A particle in a floor plan of ten rectangles

· A · ·
B C D E
F G H ·
I · J ·

The columns are 3, 2, 1 and 2 wide, and the rows, from the top, 2, 2, 2 and 1 high. Bound the lowest eigenvalue λ of the continuum −∇² in the lettered region, with ψ = 0 on its walls. How is the kinetic energy shared between the directions?

Bounds, including the ranges in percent, are rounded outwards (lower ones down, upper ones up). Gaps and those ranges come from the printed bounds.

Enlarging the region lowers λ, so the enclosing 8×7 box gives λ ≥ π²(1/64 + 1/49) ≥ 0.3556. Rounding it into a disc of the same area 36 also lowers it (Faber–Krahn), so λ ≥ 2.4048²π/36 ≥ 0.5046. Along a wall-to-wall chord of length ℓ, the kinetic energy is at least π²/ℓ² per unit probability. Summed over the axis-parallel chords through a point, 1/ℓ² is 1/64 + 1/36 = 25/576 in C; 1/36 + 1/36 = 1/18 in G; 1/64 + 1/25 = 89/1600 in B and D; 1/36 + 1/25 = 61/900 in F and H; 1/25 + 1/9 = 34/225 in I; 1/64 + 1/4 = 17/64 in E; and no less in A and J. So λ ≥ 25π²/576 ≥ 0.4283.

The inscribed 6×4 rectangle BCDFGH gives λ ≤ 13π²/144 ≤ 0.8911. A better trial state mixes the normalized ground states of three rectangles, each extended by zero: u₁ on BCDFGH (6×4, level 0.8911), u₂ on BFI (3×5, level 1.492) and u₃ on ACG (2×6, level 2.742). Where they overlap, (∫uᵢuⱼ, ∫∇uᵢ·∇uⱼ) is (0.558, 0.374) for u₁u₂; (0.502, 0.276) for u₁u₃. These are rounded to the safe side, and ψ = 10u₁ + 2u₂ + u₃ has ∫ψ² ≥ 137.36 and ∫|∇ψ|² ≤ 118.3, so λ ≤ 0.8613.

Hersch's method gives each shared edge its own number p, and adds p∫ψ² over that edge to the energy on one side and −p∫ψ² on the other, which changes nothing in total. Each rectangle then separates into intervals with these Robin coefficients at their ends (∞ at walls), and λ is at least the lowest rectangle's level. The table gives each interval's two coefficients and its ground state, with rounded constants and coordinates measured within the rectangle, and adds up the exact levels, each rounded down.

rectangle | x ends: ground state | y ends: ground state | level ≥
A | (∞, ∞): sin(πx/2) | (−1.33, ∞): sinh(1.32(2−y)) | 2.467 − 1.733 = 0.734
B | (∞, −0.17): sin(0.385x) | (−0.05, ∞): sin(0.752(2−y)) | 0.148 + 0.565 = 0.713
C | (0.17, 0.75): cos(0.591x − 0.28) | (0.03, 1.33): sin(0.599(2−y) + 0.42) | 0.349 + 0.358 = 0.707
D | (−0.75, 1.33): sinh(0.593(1−x) + 0.48) | (0.55, ∞): sin(1.03(2−y)) | −0.352 + 1.061 = 0.709
E | (−1.33, ∞): sinh(1.32(2−x)) | (∞, ∞): sin(πy/2) | −1.733 + 2.467 = 0.734
F | (∞, 0.15): sin(0.605x) | (1.12, 0.05): sin(0.587y + 0.48) | 0.365 + 0.344 = 0.709
G | (−0.15, 0.69): sin(0.348(2−x) + 0.47) | (∞, −0.03): sin(0.766y) | 0.121 + 0.586 = 0.707
H | (−0.69, ∞): sin(0.935(1−x)) | (3.04, −0.55): sinh(0.406y + 0.13) | 0.874 − 0.165 = 0.709
I | (∞, ∞): sin(πx/3) | (∞, −1.12): sinh(0.607y) | 1.096 − 0.369 = 0.727
J | (∞, ∞): sin(πx) | (∞, −3.04): sinh(3.03y) | 9.869 − 9.155 = 0.714

Hence λ ≥ 0.707, set by C and G. Subdividing tightens this. Each row below uses the optimal p on its grid for the lower bound, and Rayleigh–Ritz with piecewise biquadratic functions for the upper one. Graded parts grow as 1:3:5:… from both ends.

parts per side | numbers p | functions | lower | upper | gap/upper | time
1 | 11 | 23 | 0.710 | 0.776 | 8.5% | 6 ms
2 equal | 62 | 125 | 0.725 | 0.764 | 5.1% | 10 ms
4 equal | 284 | 569 | 0.741 | 0.760 | 2.5% | 20 ms
8 equal | 1208 | 2417 | 0.7500 | 0.7585 | 1.1% | 90 ms
8 graded | 1208 | 2417 | 0.7537 | 0.7577 | 0.53% | 90 ms
16 graded | 4976 | 9953 | 0.7563 | 0.7576 | 0.17% | 0.4 s

The certificate's 0.707 closes 80% of the gap between Faber–Krahn's 0.5046 and the upper bound 0.7576.

Let T be the ground state's kinetic energy along the x axis. Multiplying that term by t is the same as dividing lengths along the axis by √t, and the new level is at most 0.7576 + (t − 1)T.

t | lower | upper | hence
0.25 | 0.4960 | 0.4977 | T ≤ 0.349
0.64 | 0.6440 | 0.6459 | T ≤ 0.316
0.81 | 0.6983 | 0.7003 | T ≤ 0.313
1.21 | 0.8160 | 0.8181 | T ≥ 0.278
1.44 | 0.8797 | 0.8818 | T ≥ 0.277
4 | 1.5109 | 1.5139 | T ≥ 0.251

With 0.7563 ≤ λ ≤ 0.7576, T is 36% to 42% of λ along x (the best trial state has 38.9%).